BN¹¹⁺ at a bond length of 1, 5gσ state: a lower bound for an excited state, by cutting at its nodes

An electron moves around two fixed nuclei on the z axis: A, of charge 7, at z = −0.5, and B, of charge 5, at z = 0.5. Its distances are a from A and b from B. In atomic units, without the constant Coulomb energy between A and B,
  H = −∇²/2 + V, with V = −7/a − 5/b.
Use the prolate spheroidal coordinates λ = a + b and μ = a − b, and let p = λ² − μ², so that λ ≥ 1, −1 ≤ μ ≤ 1 and V = 4μ/p − 24λ/p. The eigenfunctions with angular momentum 0 about the axis can be taken to be a function of λ times a function of μ. E is the energy of the one with no nodes in λ and four nodes in μ, named here by its united-atom limit. Numerically, E ≈ −3.00991 (computed). The task is to prove E ≥ −3.014 without a basis set.

On functions of λ and μ, 0.5p(H + 3.014) acts as the sum of
  L = −(λ² − 1)∂²/∂λ² − 2λ∂/∂λ + 1.507λ² − 12λ and
  M = −(1 − μ²)∂²/∂μ² + 2μ∂/∂μ + 2μ − 1.507μ².
Let F be L's eigenvalue with no nodes, and G be M's with four nodes. If −3.014 is replaced by a higher energy, F + G falls, because p > 0, and it vanishes at E. So the claim is that F + G ≥ 0. Numerically F ≈ −19.2384 and G ≈ 19.2658, so the two lower bounds can afford to lose 0.0274 between them.

To bound an eigenvalue with n nodes, cut the range at any n points. Vanishing there is n conditions, so by the min–max principle the eigenvalue is at least the lowest of the pieces' own lowest eigenvalues, for functions that vanish at the cuts. Nothing is lost if the cuts are at the true nodes. By Barta's inequality, a piece's lowest eigenvalue is at least the infimum of w = Lφ/φ, or Mφ/φ, for any smooth φ that is positive inside it. Take φ to be exp(−S) times a factor that vanishes at the cuts, with separate coefficients in S on each piece. Each round works on one variable, and first tries moving its cuts, if any are free to move. If there are none, or that wins back too little of the loss, it adds a term instead. The terms to try are drawn at random from a short list, with some constants sized from the computed mean of λ. They are judged by the total over the pieces, since moving the cuts can share out a gain. Optimized values are only computed. The losses come from the printed numbers, as does the final percentage, which is rounded up.

λ needs no cut.
On λ ≥ 1, with φ = exp(−αλ),
  w = −α²(λ² − 1) + (2α − 12)λ + 1.507λ².
The best choice is α ≈ 0.267, for which inf w ≈ −22.8.

First cut μ at the nodes of the united atom's spherical harmonic, μ = −0.86, −0.34, 0.34 and 0.86.
On −1 ≤ μ ≤ −0.86, with φ = (−0.86 − μ) exp(−αμ),
  w = −α²(1 − μ²) + (2 − 2α)μ − 1.507μ² − 2α(1 − μ²)/(−0.86 − μ) − 2μ/(−0.86 − μ).
The best choice is α ≈ 2.86, for which inf w ≈ 16.3.
On −0.86 ≤ μ ≤ −0.34, with φ = (0.86 + μ)(−0.34 − μ) exp(−αμ),
  w = −α²(1 − μ²) + (2 − 2α)μ − 1.507μ² − (−2 + 2.4μ + 6μ²)/((0.86 + μ)(−0.34 − μ)) + 2α(1 − μ²)(−1.2 − 2μ)/((0.86 + μ)(−0.34 − μ)).
The best choice is α ≈ 1.71, for which inf w ≈ 17.3.
On −0.34 ≤ μ ≤ 0.34, with φ = (0.34 + μ)(0.34 − μ) exp(−αμ),
  w = −α²(1 − μ²) + (2 − 2α)μ − 1.507μ² − (6μ² − 2)/((0.34 + μ)(0.34 − μ)) − 4αμ(1 − μ²)/((0.34 + μ)(0.34 − μ)).
The best choice is α ≈ 0.042, for which inf w ≈ 17.3.
On 0.34 ≤ μ ≤ 0.86, with φ = (0.86 − μ)(μ − 0.34) exp(−αμ),
  w = −α²(1 − μ²) + (2 − 2α)μ − 1.507μ² − (−2 − 2.4μ + 6μ²)/((0.86 − μ)(μ − 0.34)) + 2α(1 − μ²)(1.2 − 2μ)/((0.86 − μ)(μ − 0.34)).
The best choice is α ≈ −1.62, for which inf w ≈ 19.8.
On 0.86 ≤ μ ≤ 1, with φ = (μ − 0.86) exp(−αμ),
  w = −α²(1 − μ²) + (2 − 2α)μ − 1.507μ² + 2α(1 − μ²)/(μ − 0.86) + 2μ/(μ − 0.86).
The best choice is α ≈ −2.80, for which inf w ≈ 20.1.

Round 1. The bounds lose 3.6 on F and 3.0 on G, so work on F. The best S is about 0.27λ, for which w is −10.8, −14.6, −20.0, −20.7 and 32.4 at λ = 1.1, 1.6, 2.6, 5.2 and 10.2. Try another term in S:
  term | inf w
  1/(1 + λ) | −19.472
  ln(5 + λ) | −21.285
  λ³ | not tried, as it would send w to −∞ for large λ
  ln(1 + λ) | −20.035
Keep 1/(1 + λ), so that S = αλ + β/(1 + λ).

Round 2. The bounds lose 0.23 on F and 3.0 on G, so work on G. The lowest piece is −1 ≤ μ ≤ −0.86. A piece's level rises as it shrinks, so adjust the cuts numerically, towards equal bounds. Rounded, the new cuts are at μ = −0.872, −0.376, 0.285 and 0.845, and inf w on the pieces is 18.16, 18.20, 18.17, 18.21 and 18.13.

Round 3. The bounds lose 0.23 on F and 1.1 on G, so work on G. An attempt to move the cuts gains little. The piece whose bound is furthest below its own computed level is −0.376 ≤ μ ≤ 0.285, where the best S is about 0.1μ, for which w is 64.6, 21.3, 18.2, 21.3 and 46.4 at μ = −0.34, −0.2, −0.05, 0.1 and 0.23. Try another term in S:
  term | inf w on each piece
  μ⁴ | 18.37, 18.66, 18.31, 18.67, 18.33
  1/(2 − μ) | 18.39, 19.01, 20.50, 18.74, 18.32
  μ² | 18.38, 18.92, 20.89, 18.99, 18.34
  1/(2 + μ) | 18.37, 18.70, 20.71, 19.11, 18.35
Keep μ², which has the highest total, so that S = αμ + βμ².

Round 4. The bounds lose 0.23 on F and 0.93 on G, so work on G. The lowest piece is 0.845 ≤ μ ≤ 1. A piece's level rises as it shrinks, so adjust the cuts numerically, towards equal bounds. Rounded, the new cuts are at μ = −0.8761, −0.3883, 0.3003 and 0.8513, and inf w on the pieces is 19.127, 19.128, 19.132, 19.132 and 19.128.

Round 5. The bounds lose 0.23 on F and 0.14 on G, so work on F. The best S is about 0.825λ + 14.1/(1 + λ), for which w is −17.14, −19.35, −19.30, −19.27 and −1.33 at λ = 1.1, 1.6, 2.6, 5.2 and 10.2. Try another term in S:
  term | inf w
  λ² | not tried, as it would send w to −∞ for large λ
  ln(1 + λ) | −19.318
  1/(5 + λ) | −19.322
  ln(λ) | −19.287
  ln(5 + λ) | −19.299
Keep ln(λ), so that S = αλ + β/(1 + λ) + γ ln(λ).

Round 6. The bounds lose 0.049 on F and 0.14 on G, so work on G. An attempt to move the cuts gains little. The piece whose bound is furthest below its own computed level is 0.3003 ≤ μ ≤ 0.8513, where the best S is about −2.214μ + 0.55μ², for which w is 30.97, 19.50, 19.16, 19.35 and 19.43 at μ = 0.33, 0.45, 0.58, 0.7 and 0.81. Try another term in S:
  term | inf w on each piece
  1/(2 − μ) | 19.143, 19.308, 19.135, 19.316, 19.144
  μ⁴ | 19.143, 19.292, 19.271, 19.324, 19.145
  μ³ | 19.143, 19.300, 19.142, 19.336, 19.145
  1/(2 + μ) | 19.142, 19.285, 19.155, 19.347, 19.145
Keep μ⁴, which has the highest total, so that S = αμ + βμ² + γμ⁴.

Round 7. The bounds lose 0.049 on F and 0.12 on G, so work on G. The lowest piece is −1 ≤ μ ≤ −0.8761. A piece's level rises as it shrinks, so adjust the cuts numerically, towards equal bounds. Rounded, the new cuts are at μ = −0.87665, −0.38871, 0.30029 and 0.85207, and inf w on the pieces is 19.2465, 19.2452, 19.2456, 19.2455 and 19.2456.

Round 8. The bounds lose 0.049 on F and 0.021 on G, so work on F. The best S is about 1.18168λ + 1.78/(1 + λ) − 3.33 ln(λ), for which w is −16.729, −18.828, −19.287, −19.287 and −17.777 at λ = 1.1, 1.6, 2.6, 5.2 and 10.2. Try another term in S:
  term | inf w
  1/(5 + λ) | −19.2762
  ln(1 + λ) | −19.2596
  λ² | not tried, as it would send w to −∞ for large λ
  ln(5 + λ) | −19.2505
Keep ln(5 + λ), so that S = αλ + β/(1 + λ) + γ ln(λ) + δ ln(5 + λ).

Round 9. The bounds lose 0.012 on F and 0.021 on G, so work on G. An attempt to move the cuts gains little. The piece whose bound is furthest below its own computed level is 0.30029 ≤ μ ≤ 0.85207, where the best S is about −2.68093μ + 1.06μ² − 0.183μ⁴, for which w is 22.180, 19.256, 19.268, 19.246 and 19.464 at μ = 0.33, 0.45, 0.58, 0.7 and 0.81. Try another term in S:
  term | inf w on each piece
  1/(2 + μ) | 19.2474, 19.2600, 19.2642, 19.2780, 19.2467
  ln(2 − μ) | 19.2475, 19.2686, 19.2644, 19.2599, 19.2466
  ln(1 + μ²) | 19.2475, 19.2671, 19.2570, 19.2742, 19.2467
  1/(2 − μ) | 19.2475, 19.2690, 19.2643, 19.2634, 19.2466
  ln(2 + μ) | 19.2474, 19.2588, 19.2643, 19.2775, 19.2467
Keep 1/(2 + μ), which has the highest total, so that S = αμ + βμ² + γμ⁴ + δ/(2 + μ).

Round 10. The bounds lose 0.012 on F and 0.019 on G, so work on G. The lowest piece is 0.85207 ≤ μ ≤ 1. A piece's level rises as it shrinks, so adjust the cuts numerically, towards equal bounds. Rounded, the new cuts are at μ = −0.87672, −0.38886, 0.30018 and 0.85218, and inf w on the pieces is 19.2607, 19.2604, 19.2612, 19.2599 and 19.2613.

The bounds are now about −19.2505 and 19.2599, whose sum is safely positive. So it is enough to prove F ≥ −19.255 and G ≥ 19.255. On each piece, try subsets of the terms, and keep the fewest that leave room for rounding. Round their coefficients one at a time, optimizing the rest again. With these rounded coefficients, each piece's inequality is one for a polynomial on an interval, and is proved by Bernstein subdivision:
  λ ≥ 1: φ = exp(−S) with S = 1.013λ − 32.1/(1 + λ) − 15.2 ln(λ) + 16 ln(5 + λ) gives w ≥ −19.255
  −1 ≤ μ ≤ −0.87672: φ = (−0.87672 − μ) exp(−S) with S = 10.67μ + 4.7μ² − 0.5μ⁴ gives w ≥ 19.255
  −0.87672 ≤ μ ≤ −0.38886: φ = (0.87672 + μ)(−0.38886 − μ) exp(−S) with S = 4.141μ + 0.828μ² − 0.53μ⁴ + 3/(2 + μ) gives w ≥ 19.255
  −0.38886 ≤ μ ≤ 0.30018: φ = (0.30018 − μ)(0.38886 + μ) exp(−S) with S = 1.383μ² + μ⁴ − 0.93/(2 + μ) gives w ≥ 19.255
  0.30018 ≤ μ ≤ 0.85218: φ = (0.85218 − μ)(μ − 0.30018) exp(−S) with S = 4.2546μ − 1.215μ² + 0.082μ⁴ + 30/(2 + μ) gives w ≥ 19.255
  0.85218 ≤ μ ≤ 1: φ = (μ − 0.85218) exp(−S) with S = 13.212μ − 2.36μ² + 100/(2 + μ) gives w ≥ 19.255
Hence F + G ≥ 0, and E ≥ −3.014, which is within 0.14% of the computed E.